Free energy of a spin-3/2 Heisenberg cluster of six sites

Quantum spins a, b, c, d, e, f of size 3/2 have H = ΣJ S·S′ = 3 (a·c + b·d + c·e + c·f + d·e + d·f). With ħ and Boltzmann's constant 1, bound F = −T ln Z at T = 5.

Bounds are rounded outwards (lower ones down, upper ones up), and the gaps between them come from the printed numbers.

There are 4⁶ = 4096 states. With X = S(S + 1) = 15/4, the means mₙ of Hⁿ over them are m₁ = 0, m₂ = ΣJ²XX′/3 = (6×9×(15/4)²)/3 = 2025/8 and, with no triangles, m₃ = −ΣJ³XX′/6 = −(6×27×(15/4)²)/6 = −6075/16. Exact integer traces give the next ones as 2936655/16, −28449225/32, 25917513705/128, −7847316855/4.

Adding angular momenta, 3 c·(a + e + f) ≥ −99/4 and 3 d·(b + e + f) ≥ −99/4, so H ≥ −99/2. Parallel spins give the ceiling 81/2.

Z/4096 is the mean over the spectrum of φ(x) = exp(−(1/5)x), whose derivatives alternate in sign. A Gauss, Radau or Lobatto rule replaces the spectrum by a few weighted nodes with the same first K moments. It fixes none, one or both of those two ends as nodes, and the others are the roots of an orthogonal polynomial. By Hermite's remainder it overestimates Z if it has a node at −99/2, and otherwise underestimates it.
K = 2: Radau gives (25/267) φ(−99/2) + (242/267) φ(225/44) ≈ 1866 + 0.3, so F ≥ −79.248.
   Radau gives (162/187) φ(−25/4) + (25/187) φ(81/2) ≈ 3.024 + 4×10⁻⁵, so F ≤ −47.121.
K = 3: Lobatto gives 0.048017 φ(−99/2) + 0.8700 φ(−375/346) + 0.08197 φ(81/2) ≈ 957.0 + 1.1 + 2×10⁻⁵, so F ≥ −75.914.
   Gauss, from the roots of 8x² + 12x − 2025, gives 0.476456 φ((−3 − 3√451)/4) + 0.5235 φ((−3 + 3√451)/4) ≈ 13.38 + 0.03, so F ≤ −54.568.
K = 4: Radau, from the roots of 12580x² − 118916x − 2479725, gives 0.0205835 φ(−99/2) + 0.61156 φ(−10.09) + 0.36786 φ(19.54) ≈ 410.24 + 4.60 + 0.01, so F ≥ −71.729.
   Radau, from the roots of 2860x² + 41868x − 489075, gives 0.299411 φ(−22.3056) + 0.6608 φ(7.666) + 0.03982 φ(81/2) ≈ 25.924 + 0.143 + 1×10⁻⁵, so F ≤ −57.892.
K = 5: Lobatto, from the roots of x² + 3.59468x − 182.975, gives 0.0122891 φ(−99/2) + 0.435647 φ(−15.443) + 0.524317 φ(11.848) + 0.0277464 φ(81/2) ≈ 244.9 + 9.6 + 0.05 + 8×10⁻⁶, so F ≥ −69.287.
   Gauss, from the roots of x³ + 4.3534x² − 718.57x − 722.27, gives 0.153357 φ(−28.5974) + 0.64726 φ(−1.000) + 0.19938 φ(25.24) ≈ 46.735 + 0.791 + 0.001, so F ≤ −60.895.
K = 6: Radau, from the roots of x³ − 11.433x² − 569.34x + 2389.5, gives 0.0074470 φ(−99/2) + 0.27092 φ(−21.035) + 0.59143 φ(3.9889) + 0.13020 φ(28.479) ≈ 148.4 + 18.2 + 0.3 + 0.0004, so F ≥ −67.176.
   Radau, from the roots of x³ + 23.0029x² − 445.557x − 3911.44, gives 0.087819 φ(−32.927) + 0.5427 φ(−7.014) + 0.3509 φ(16.94) + 0.01863 φ(81/2) ≈ 63.62 + 2.21 + 0.01 + 6×10⁻⁶, so F ≤ −62.524.

Twenty traces took 15 s. Gaps are relative to −T ln 4096 − F, which is 23.1 at the last row's midpoint, and some odd K are skipped.
K | F ≥ | F ≤ | gap
6 | −67.176 | −62.524 | 20%
7 | −65.957 | −63.605 | 10%
8 | −65.261 | −64.185 | 4.7%
9 | −64.930 | −64.482 | 1.9%
10 | −64.796 | −64.624 | 0.74%
12 | −64.723 | −64.702 | 0.091%
14 | −64.7137 | −64.7119 | 0.0078%
16 | −64.71282 | −64.71269 | 0.00056%
18 | −64.7127512 | −64.7127448 | 2.8×10⁻⁵%
For the lower bound at K = 6, the bond-by-bond floor −135/2 gives −74.619, and the floor −48.94 from a certified diagonalization gives −66.997.

The susceptibility has χT = tr M²e^(−H/T)/Z, with M = ΣSᶻ. The same rules bound that trace, on the spectrum weighted by M², and it is divided by the opposite bound on Z. The mean of M² over all states is ΣX/3 = 15/2, that of M²H is (2/9)ΣJXX′ = 225/4, and higher powers of H give 38025/16, 1288305/32, 15351525/8, 2583081495/64. With K = 12:
T | F ≥ | F ≤ | χT ≥ | χT ≤
20 | −172.789 | −172.788 | 5.260 | 5.261
10 | −95.951 | −95.950 | 4.013 | 4.014
5 | −64.73 | −64.70 | 3.30 | 3.34
5/2 | −54.91 | −54.32 | 2.69 | 4.54
5/4 | −52.04 | −50.23 | 0.80 | 15.98